Delsarte–Yudin bounds for 76 particles on the sphere S⁵ with the Yukawa repulsion exp(−2.5r)/r

N = 76 classical particles lie on the unit sphere in ℝ⁶, and r is the chord between two. The energy E sums exp(−2.5r)/r over all 2850 pairs, and E₀ is its minimum.

Bounds are rounded outwards (lower ones down, upper ones up). Gaps come from the printed bounds, and shares of the gap are rounded so that they add up.

Write exp(−2.5r)/r as f(t), with t = x·y = 1 − r²/2. The zonal polynomials of S⁵ are P₁ = t, P₂ = (6t² − 1)/5, P₃ = (8t³ − 3t)/5, P₄ = (80t⁴ − 48t² + 3)/35, P₅ = (24t⁵ − 20t³ + 3t)/7, P₆ = (112t⁶ − 120t⁴ + 30t² − 1)/21, … By the addition theorem, each structure factor S_k = 1 + (1/38) Σ_pairs P_k(t) is a sum of squares. For h = Σ c_k P_k,
E = 2888 c₀ − 38 h(1) + Σ_pairs (f − h) + 38 Σ_(k≥1) c_k S_k,
so E₀ ≥ 2888 c₀ − 38 h(1) if h ≤ f and c₁, c₂, … ≥ 0.

Where should h touch f? The uniform moments are ⟨t^j⟩ = 0, 1/6, 0, 1/16, 0, 1/32, … If S₁ to S_m vanished, a particle's 75 partners would have Σ t^j = 76⟨t^j⟩ − 1 = −1, 35/3, −1, 15/4, −1, 11/8, … up to j = m. Rule m, the Gauss or Radau quadrature for these sums, puts w partners at each root t of a polynomial. As f's derivatives are nonnegative, its Hermite interpolant there is an h ≤ f. Each has c_k ≥ 0, and proves E₀ ≥ 38 Σ w f. The last column is the rule's own 1 + Σ w P_(m+1)(t), which no real configuration can make negative. All entries are calculated from the unrounded t and w.
m | polynomial | t (w) | f(t) | lower bound | S_(m+1)
1 | 75t + 1 | −0.013 (75) | 0.02000 | 56.9 | −14
2 | (t + 1)(111t − 16) | −1 (10.32), 0.144 (64.68) | 0.003369, 0.02903 | 72.6 | −15
3 | 207t² + 15t − 32 | −0.431 (35.33), 0.359 (39.67) | 0.008606, 0.05203 | 89.98 | −4.3
4 | (t + 1)(128t² − 17t − 16) | −1 (2.41), −0.293 (41.04), 0.426 (31.55) | 0.003369, 0.01115, 0.06411 | 94.56 | −3.6
5 | 392t³ + 120t² − 117t − 15 | −0.667 (12.28), −0.119 (38.25), 0.481 (24.47) | 0.005698, 0.01587, 0.07676 | 97.096 | 0.065
At m = 6 the rule needs w = −0.066 at t = −1. Rule 5 has S₇ = 3.6, S₈ = 2.1, S₉ = −1.1, S₁₀ = 0.59, S₁₁ = 1.6.

For an explicit h of degree 5, round the nodes to −0.7, −0.7, −0.1, −0.1, 0.5, 0.5 (doubled where h is tangent). Calculated unrounded and shown to 6 decimals, f's divided differences are
order 0: 0.005398, 0.005398, 0.016534, 0.016534, 0.082085, 0.082085
order 1: 0.008907, 0.01856, 0.035384, 0.109251, 0.287297
order 2: 0.016088, 0.02804, 0.123113, 0.296743
order 3: 0.019921, 0.079227, 0.289385
order 4: 0.049422, 0.175131
order 5: 0.104758
h = 0.005398 + 0.008907(t + 0.7) + 0.016088(t + 0.7)² + 0.019921(t + 0.7)²(t + 0.1) + 0.049422(t + 0.7)²(t + 0.1)² + 0.104758(t + 0.7)²(t + 0.1)²(t − 0.5)
= 0.020478 + 0.044162t + 0.055395t² + 0.096901t³ + 0.164656t⁴ + 0.104758t⁵
= 0.040001 + 0.100142 P₁ + 0.128491 P₂ + 0.115124 P₃ + 0.072037 P₄ + 0.030554 P₅.
Here f − h = (t + 0.7)²(t + 0.1)²(t − 0.5)² f⁽⁶⁾(ξ)/720 ≥ 0, h(1) = 0.486349 and E₀ ≥ 97.04.

Rule 5 violates S₉ ≥ 0. Linear programs go further, with h ≤ f proved in interval arithmetic.
degree | k > 5 held at S_k ≈ 0 | nearest shells t (w) with w ≥ 0.01, uncertified | lower bound | next S_k ≤ −0.002 (k ≤ 20) | seconds
9 | 9 | −0.457 (10.82), −0.074 (33.91), 0.487 (23.47) | 97.283 | S₁₀ = −0.027 | 0.05
10 | 9, 10 | −0.45 (10.78), −0.073 (33.75), 0.487 (23.46) | 97.283 | – | 0.06

The best of 1000 numerical descents has, numerically, 19 kinds of site, with t from −0.991 to 0.607. Its verified energy gives 97.283 ≤ E₀ ≤ 97.870. Random positions average 131.25, so the correlation energy (the amount that the upper bound saves) is 33.38. Relative to the correlation energy, the gap is 123% at degree 1, 76% at 2, 24% at 3, 9.9% at 4, 2.3% at 5, 1.8% at 9 and 1.8% at 10.

Of the remaining gap of 0.587, Σ (f − h) supplies 67.4% (all shares are uncertified, and from unrounded values). Here the trial's pairs are assigned to the relaxed optimum's nearest shell in t:
r | partners, relaxed | partners, trial | share of gap
1.013 | 23.5 | 24.03 | 46.4%
1.465 | 33.7 | 32.66 | 10.2%
1.703 | 10.8 | 11.47 | 1.4%
1.860 | 7.01 | 6.84 | 9.4%
The S_k supply 32.6%. Forbidding P_k at degree 10 adds the last column to the relative gap. A 0 means zero within the solvers' tolerance.
k | c_k | relaxed S_k | trial S_k | share of gap | loss
1 | 0.0989 | 0 | 6.5×10⁻⁸ | under 0.1% | 228%
2 | 0.126 | 0 | 0.00095 | 0.8% | 109%
3 | 0.111 | 0 | 0.0014 | 1.0% | 62%
4 | 0.0672 | 0 | 0.020 | 8.8% | 20%
5 | 0.0280 | 0 | 0.053 | 9.6% | 6.7%
6 | 0 | 0.44 | 0.88 | 0% | 0
7 | 0 | 2.9 | 2.4 | 0% | 0
8 | 0 | 1.9 | 1.6 | 0% | 0
9 | 0.00535 | 0 | 0.34 | 11.8% | 0.56%
10 | 0.000169 | 0 | 0.58 | 0.6% | 0.00026%

No slack term can exceed the gap, so a ground state has every r ≥ 0.39 (by interval bounds on the last f − h; the trial's least is 0.887) and S₁ ≤ 0.587/(38c₁) ≤ 0.16, or |Σx| ≤ 3.5.